A one-dimensional mixture of two Bose gases and two Fermi gases with contact repulsion

Spinless particles fill an infinite line, with ħ = 1, total density 1 and pair potentials λc δ(x − x′). We bound the ground-state energy per particle, E, at λ = 0.05, 0.1, 0.5 and 10.

Species | Density | Mass | c with A | c with B | c with C | c with D
A (boson) | 0.1 | 1 | 4 | 3 | 0 | 0
B (boson) | 0.2 | 1 | 3 | 4 | 5 | 0
C (fermion) | 0.3 | 1 | 0 | 5 | – | 1
D (fermion) | 0.4 | 1 | 0 | 0 | 1 | –

Bounds on E and e(γ) are rounded outwards (lower ones down, upper ones up). Gaps come from the printed numbers.

A Lieb–Liniger gas of density n, inverse mass μ and coupling g has the energy density μn³e(γ)/2, with γ = g/(μn). Here e rises from γ at weak coupling to π²/3, and is enclosed from its integral equation, at the unrounded γ. The lowest state of any symmetry is bosonic, so this is a lower bound for any set of species that share μ and g. Split H into such pieces, where the μ's of those that hold a species add to at most its 1/mass, and the g's of those that hold a pair to at most its λc. The pieces' energies add to a lower bound. Like fermions never meet, so their coupling counts as ∞.

λ | Piece | n | μ | g | γ | e(γ) ≥ | Energy
0.05 | AB | 0.3 | 0.93 | 0.134 | 0.480 | 0.35381 | 0.00444
0.05 | BC | 0.5 | 0.035 | 0.0656 | 3.75 | 1.5311 | 0.00335
0.05 | CD | 0.7 | 0.015 | 0.05 | 4.76 | 1.7284 | 0.00445
0.05 | A | 0.1 | 0.07 | 0.066 | 9.43 | 2.2686 | 0.00008
0.05 | B | 0.2 | 0.035 | 0.0004 | 0.0571 | 0.051557 | 0.00001
0.05 | C | 0.3 | 0.95 | ∞ | ∞ | 3.2898 | 0.04219
0.05 | D | 0.4 | 0.985 | ∞ | ∞ | 3.2898 | 0.10369
So E ≥ 0.1582. Unused coupling: AB 0.016, BC 0.1844.
0.1 | AB | 0.3 | 0.69 | 0.1 | 0.483 | 0.3555 | 0.00331
0.1 | BC | 0.5 | 0.16 | 0.3 | 3.75 | 1.531 | 0.01531
0.1 | CD | 0.7 | 0.031 | 0.1 | 4.61 | 1.701 | 0.00904
0.1 | A | 0.1 | 0.31 | 0.3 | 9.68 | 2.287 | 0.00035
0.1 | C | 0.3 | 0.809 | ∞ | ∞ | 3.289 | 0.03592
0.1 | D | 0.4 | 0.969 | ∞ | ∞ | 3.289 | 0.10199
So E ≥ 0.1659. Unused coupling: AB 0.2, BC 0.2.
0.5 | AB | 0.3 | 0.14 | 0.039 | 0.929 | 0.6036 | 0.0011
0.5 | BC | 0.5 | 0.855 | 1.961 | 4.59 | 1.697 | 0.0907
0.5 | CD | 0.7 | 0.145 | 0.5 | 4.93 | 1.756 | 0.0437
0.5 | A | 0.1 | 0.86 | 1.961 | 22.8 | 2.784 | 0.0012
0.5 | D | 0.4 | 0.855 | ∞ | ∞ | 3.289 | 0.0900
So E ≥ 0.226. Unused coupling: AB 1.461, BC 0.539.
10 | AB | 0.3 | 1 | 30 | 100 | 3.162 | 0.0427
10 | CD | 0.7 | 1 | 10 | 14.3 | 2.543 | 0.4361
So E ≥ 0.478. Unused coupling: AA 10, BB 10, BC 50.

From above, a group of species shares one Lieb–Liniger wavefunction, with μ averaged over its particles and g over its pairs. Groups that overlap are independent, and add the mean field λc n n′ for each two of their species. Separate domains divide the line; n is then the density inside one, and its energy is weighted by its share.

λ | Group | Domain (share) | n | μ | g | γ | e(γ) ≤ | Energy
0.05 | AB | 1 (1) | 0.3 | 1 | 8/45 | 0.593 | 0.4215 | 0.00569
0.05 | C | 1 (1) | 0.3 | 1 | ∞ | ∞ | 3.290 | 0.04442
0.05 | D | 1 (1) | 0.4 | 1 | ∞ | ∞ | 3.290 | 0.10528
Mean field adds 0.02100, so E ≤ 0.1764.
0.1 | AB | 1 (1) | 0.3 | 1 | 16/45 | 1.19 | 0.72663 | 0.00981
0.1 | C | 1 (1) | 0.3 | 1 | ∞ | ∞ | 3.2899 | 0.04441
0.1 | D | 1 (1) | 0.4 | 1 | ∞ | ∞ | 3.2899 | 0.10528
Mean field adds 0.04200, so E ≤ 0.2015.
0.5 | AB | 1 (1) | 0.3 | 1 | 16/9 | 5.93 | 1.909 | 0.0258
0.5 | C | 1 (1) | 0.3 | 1 | ∞ | ∞ | 3.290 | 0.0444
0.5 | D | 1 (1) | 0.4 | 1 | ∞ | ∞ | 3.290 | 0.1053
Mean field adds 0.2100, so E ≤ 0.386.
10 | A | 1 (0.42) | 5/21 | 1 | 40 | 168 | 3.213 | 0.0091
10 | C | 1 (0.42) | 5/7 | 1 | ∞ | ∞ | 3.290 | 0.2518
10 | B | 2 (0.58) | 10/29 | 1 | 40 | 116 | 3.180 | 0.0378
10 | D | 2 (0.58) | 20/29 | 1 | ∞ | ∞ | 3.290 | 0.3130
So E ≤ 0.612.

Method | λ = 0.05 | λ = 0.1 | λ = 0.5 | λ = 10
E ≥, pieces of one species (0.1 s per λ) | 0.1527 | 0.1546 | 0.160 | 0.164
E ≥, pieces of up to two species (0.07 s) | 0.1582 | 0.1659 | 0.226 | 0.478
E ≥, pieces of up to three species (0.08 s) | 0.1582 | 0.1659 | 0.226 | 0.478
E ≥, pieces of up to four species (0.06 s) | 0.1582 | 0.1659 | 0.226 | 0.478
E ≤, all independent | 0.1768 | 0.2027 | 0.401 | 4.965
E ≤, one group | 1.6450 | 1.6450 | 1.645 | 1.645
E ≤, all apart | 0.7695 | 0.8514 | 1.145 | 1.599
E ≤, best grouping | 0.1764 | 0.2015 | 0.386 | 0.612
best gap/upper bound | 10% | 18% | 41% | 22%